Quantum Max Cut on a polyhedron of 12 triangles and 4 quadrilaterals

On 12 qubits, hᵢⱼ = (1 − SWAPᵢⱼ)/2 projects on a singlet. Bound the top eigenvalue λ of Σ hᵢⱼ over the 26 edges 1–2, 1–3, 1–6, 2–3, 2–6, 2–9, 3–4, 3–5, 3–6, 3–12, 4–5, 4–6, 5–6, 5–11, 6–7, 7–8, 7–9, 7–11, 8–9, 8–11, 9–10, 9–11, 9–12, 10–11, 10–12, 11–12.

Bounds are rounded outwards (lower ones down, upper ones up). Percentages come from the printed bounds, and the share of λ that the matching achieves is rounded down.

Any state's score bounds λ from below. A maximum cut, {1,2,4,5,7,8,10,12} | {3,6,9,11}, misses 1–2, 3–6, 4–5, 7–8, 9–11, 10–12, and scores 20/2 as a product state. Singlets on the matching 1–2, 3–12, 4–6, 5–11, 7–8, 9–10 leave 1/4 on the other edges, and score 6 + 20/4 = 11.

From above, a star of d edges has Σh ≤ (d+1)/2, so the positive parts of 2⟨h⟩ − 1 form a fractional matching. Its dual, yᵢ + yⱼ ≥ 1 with y = 1/2 on every vertex, gives λ ≤ (26 + 6)/2 = 16.

Squares of Hermitian operators are nonnegative, and expand by h² = h and {hᵢⱼ, hᵢₖ} = (hᵢⱼ + hᵢₖ − hⱼₖ)/2. Images are under the 8 symmetries generated by (3 6)(7 12)(8 10), (1 4)(2 5)(9 11) and (1 8 4 10)(2 7 5 12)(3 9 6 11).
  (8 − 5h₁,₂ − 3(h₂,₃ + h₂,₆) − 4h₂,₉)² = 64 − 30h₁,₂ − 21(h₂,₃ + h₂,₆) − 26h₂,₉ − 7.5(h₁,₃ + h₁,₆) − 10h₁,₉ − 4.5h₃,₆ − 6(h₃,₉ + h₆,₉), weight 4, 4 images
  (8 − 3(h₁,₃ + h₃,₄ + h₃,₁₂) − 2(h₂,₃ + h₃,₅ + h₃,₆))² ≤ 64 − 21(h₁,₃ + h₃,₄ + h₃,₁₂) − 15(h₂,₃ + h₃,₅ + h₃,₆) − 3(h₁,₂ + h₁,₆ + h₄,₅ + h₄,₆) − 2(h₂,₆ + h₅,₆) (non-edges dropped), weight 8, 4 images
  (3 − 2(h₁,₂ + h₁,₃ + h₂,₃))² = 9 − 6(h₁,₂ + h₁,₃ + h₂,₃), weight 9, 8 images
The weighted sum is ≥ 0, with constant 4×4×64 + 4×8×64 + 8×9×9 = 3720. Dropping non-edges, each coefficient of −h should reach 276:
  1–2, 4–5, 7–8, 10–12: 4×30 + 2×8×3 + 2×9×6 = 276
  8 edges like 1–3: 4×7.5 + 8×21 + 8×3 + 9×6 = 276
  8 edges like 2–3: 4×21 + 8×15 + 8×2 + 9×6 = 274, short by 2 each
  2–9, 3–12, 5–11, 6–7: 4×26 + 8×21 = 272, short by 4 each
  3–6, 9–11: 2×4×4.5 + 2×8×15 = 276
Since h ≤ 1, λ ≤ (3720 + 32)/276 < 13.5943.

Diagonalization certifies 12.0894 ≤ λ ≤ 12.0895. Measured from the lower end, the stars are 32% off and these squares 12%. At level k of a hierarchy, a semidefinite program finds the best sum of squares of degree-k polynomials in Paulis or swaps:
  Pauli level 1 (15 moments): λ ≤ 17.0001, 41% off
  swap level 1 (243 moments): λ ≤ 12.4654, 3.1% off
  Pauli level 2 (243 moments, 0.1 s): λ ≤ 12.2893, 1.7% off

Uncertified ⟨h⟩ at swap level 1 (in brackets, the top eigenstate), for one edge of each symmetry class: 0.56 (0.57) on 1–2, 0.48 (0.44) on 1–3, 0.42 (0.36) on 2–3, 0.68 (0.75) on 2–9, 0.13 (0.23) on 3–6.

Total spin 6 scores 0. For each lower total spin S, the top eigenvalue, and its bound from swap level 1 with ⟨hS²⟩ = S(S+1)⟨h⟩ imposed:
  S = 5, irrep [11,1], dimension 12 − 1 = 11: x/2 ≈ 3.866, where x² − 12x + 33 = 0; bound 3.965
  S = 4, irrep [10,2], dimension 66 − 12 = 54: 7.239; bound 7.421
  S = 3, irrep [9,3], dimension 220 − 66 = 154: 9.908; bound 10.109
  S = 2, irrep [8,4], dimension 495 − 220 = 275: 11.943; bound 12.027
  S = 1, irrep [7,5], dimension 792 − 495 = 297: 11.963; bound 12.382
  S = 0, irrep [6,6], dimension 924 − 792 = 132: 12.089; bound 12.416
Only S = 0 and 1 have bounds reaching λ.

By the printed squares alone, the matching achieves 11/13.5943 ≥ 80.9% of λ.